Pairing of 14 active spin-½ atoms in shells of an isotropic three-dimensional trap: quasi-spin bounds

The model keeps six levels at ε = 0, 1, 2, 3, 4, 5 (in model units), with room for Ω = 1, 3, 6, 10, 15, 21 time-reversed pairs. All 14 spin-½ atoms are paired (seniority 0). With p_j pairs in level j, and S₊ = Σ S_j₊ creating a pair in any state,
H = 2 p₂ + 4 p₃ + 6 p₄ + 8 p₅ + 10 p₆ − G S₊S₋, G = 0.25.
Bound the lowest energy E in this sector.

Bounds are rounded outwards (lower ones down, upper ones up), and the terms that go into them to the safe side. Gaps come from the printed numbers, unless stated otherwise.

The levels are quasi-spins 1/2, 3/2, 3, 5, 15/2, 21/2, with S_j₊S_j₋ = p_j(Ω_j − p_j + 1). The Fermi sea p = (1, 3, 3, 0, 0, 0) gives E ≤ 18 − 0.25·(1·1 + 3·1 + 3·4) = 14. The total quasi-spin is ≤ 28, so its Casimir gives S₊S₋ ≤ 7·50 = 350 and E ≥ 18 − 0.25·350 = −69.5. The state φ that attains 350 fills each level to 1/8, and has energy (1/8)·420 − 87.5 ≤ −35.0.

Cooper pairs as bosons. Since p_j ≥ S_j₊S_j₋/Ω_j, Cauchy–Schwarz shows that each pair has at least the energy z, for any z < 0 with G Σ Ω_j/(2ε_j − z) ≤ 1. At z = −7.09 that sum is 0.25·(1/7.09 + 3/9.09 + 6/11.09 + 10/13.09 + 15/15.09 + 21/17.09) < 1, so E ≥ 7·(−7.09) ≥ −49.7.

Cauchy–Schwarz. With weights w = 0.05, 0.09, 0.13, 0.18, 0.24, 0.31 of sum 1, S₊S₋ ≤ Σ S_j₊S_j₋/w_j, so H ≥ Σ f_j(p_j) with convex f_j:
f₁ = −(0.25/0.05) p(2 − p), increments −5.0
f₂ = 2 p − (0.25/0.09) p(4 − p), increments −6.3, −0.8, 4.8
f₃ = 4 p − (0.25/0.13) p(7 − p), increments −7.5, −3.7, 0.2, 4.0, 7.8, 11.7
f₄ = 6 p − (0.25/0.18) p(11 − p), increments −7.9, −5.1, −2.3, 0.4, …, 17.1
f₅ = 8 p − (0.25/0.24) p(16 − p), increments −7.6, −5.5, −3.5, −1.4, …, 21.5
f₆ = 10 p − (0.25/0.31) p(22 − p), increments −6.9, −5.3, −3.7, −2.1, …, 25.3
The 7 smallest increments end at −5.3 (next: −5.1) and give p = (0, 1, 1, 1, 2, 2), so E ≥ 0 − 6.34 − 7.54 − 7.89 − 13.17 − 12.26 ≥ −47.2.

Two-level pieces. Write H as a sum of five pieces, each with one step of the spectrum and a share of G, so that E is at least the sum of their minima. With q pairs above level k, a piece is tridiagonal in q, for two quasi-spins that Perron–Frobenius makes maximal.
k | piece | quasi-spins | q | lowest ≥
1 | 2 q − 0.0275 S₊S₋ | 1/2, 55/2 | 6 to 7 | 3.48
2 | 2 q − 0.05 S₊S₋ | 2, 26 | 3 to 7 | −5.48
3 | 2 q − 0.0625 S₊S₋ | 5, 23 | 0 to 7 | −11.75
4 | 2 q − 0.0625 S₊S₋ | 10, 18 | 0 to 7 | −14.65
5 | 2 q − 0.0475 S₊S₋ | 35/2, 21/2 | 0 to 7 | −13.18
Piece 1 has diagonal (3.7225, 4.5675) and off-diagonal −0.0275·(√343). Shifted by −3.48, its pivots are 0.243, 0.018 > 0.
Piece 2 has diagonal (−1.7, −2.1, −2.3, −2.3, −2.1) and off-diagonal −0.05·(28, √1440, √1692, √1288). Shifted by 5.48, its pivots are 3.78, 2.86, 1.92, 0.979, 0.091 > 0.
Piece 3 has diagonal (−1.75, −2.75, −3.5, −4, −4.25, −4.25, −4, −3.5) and off-diagonal −0.0625·(√1288, √2700, √3960, √4816, √5040, √4428, √2800). Shifted by 11.75, its pivots are 10.0, 8.50, 7.01, 5.54, 4.11, 2.71, 1.36, 0.18 > 0.
Summing all five, E ≥ −41.58.

Barta. No off-diagonal element of H is positive, so E is at least the least local energy Hψ/ψ of any ψ > 0. With the amplitude Π x_j^p_j on each placement of the 7 pairs, Hψ/ψ = Σ 2ε_j p_j − G[7 + (Σ p_j/x_j)(Σ (Ω_j − p_j) x_j)]. For x = 1, 0.8345, 0.6833, 0.5766, 0.5001, 0.4415, the five lowest of the 489 fillings p and the highest are
(1, 3, 3, 0, 0, 0): 18 − 0.25·(7 + 8.986·24.5889) ≥ −38.99
(1, 0, 6, 0, 0, 0): 24 − 0.25·(7 + 9.781·25.0425) ≥ −38.99
(1, 0, 0, 6, 0, 0): 36 − 0.25·(7 + 11.406·25.6827) ≥ −38.99
(0, 0, 0, 7, 0, 0): 42 − 0.25·(7 + 12.141·26.1061) ≥ −38.99
(0, 0, 0, 0, 7, 0): 56 − 0.25·(7 + 13.9973·26.6416) ≥ −38.98
(0, 3, 0, 0, 0, 4): 46 − 0.25·(7 + 12.655·25.8728) ≥ −37.61
So E ≥ −38.99.

The projected BCS state (S₁₊ + 0.82 S₂₊ + 0.68 S₃₊ + 0.58 S₄₊ + 0.5 S₅₊ + 0.44 S₆₊)⁷|0⟩/7! has a squared norm of about 49470, the t⁷ coefficient of (1 + t) (1 + 0.6724 t)³ (1 + 0.4624 t)⁶ (1 + 0.3364 t)¹⁰ (1 + 0.25 t)¹⁵ (1 + 0.1936 t)²¹. It has ⟨p⟩ ≈ 0.334, 0.749, 1.11, 1.40, 1.62, 1.79 and, from unrounded values, Σ 2ε_j⟨p_j⟩ ≤ 45.1772 and ⟨S₊S₋⟩ ≥ 334.4318, so E ≤ 45.1772 − 0.25·334.4318 ≤ −38.430. Barta's least and greatest local energies Hψ/ψ for a converged ψ > 0 (489 components, 30 ms) give −38.432 ≤ E ≤ −38.431, with ⟨p⟩ ≈ 0.334, 0.745, 1.11, 1.40, 1.62, 1.79. That upper bound is a gain of 52.431 on the sea, of which this projected state misses 0.0019%.

The column G = 0.25 gives the gap from each lower bound above to −38.431, as a share of that gain. The other two use their own gains, and retuned, unrounded bounds.
method | G = 0.0625 | G = 0.25 | G = 1 | time
Casimir | 812% | 59% | 11% | <1 ms
bosons | 148% | 21% | 6.0% | 0.2 s
Cauchy–Schwarz | 125% | 17% | 8.2% | 0.2 s
two-level pieces | 178% | 6.0% | 0.22% | 0.1 s
Barta | 67% | 1.1% | 0.033% | 60 ms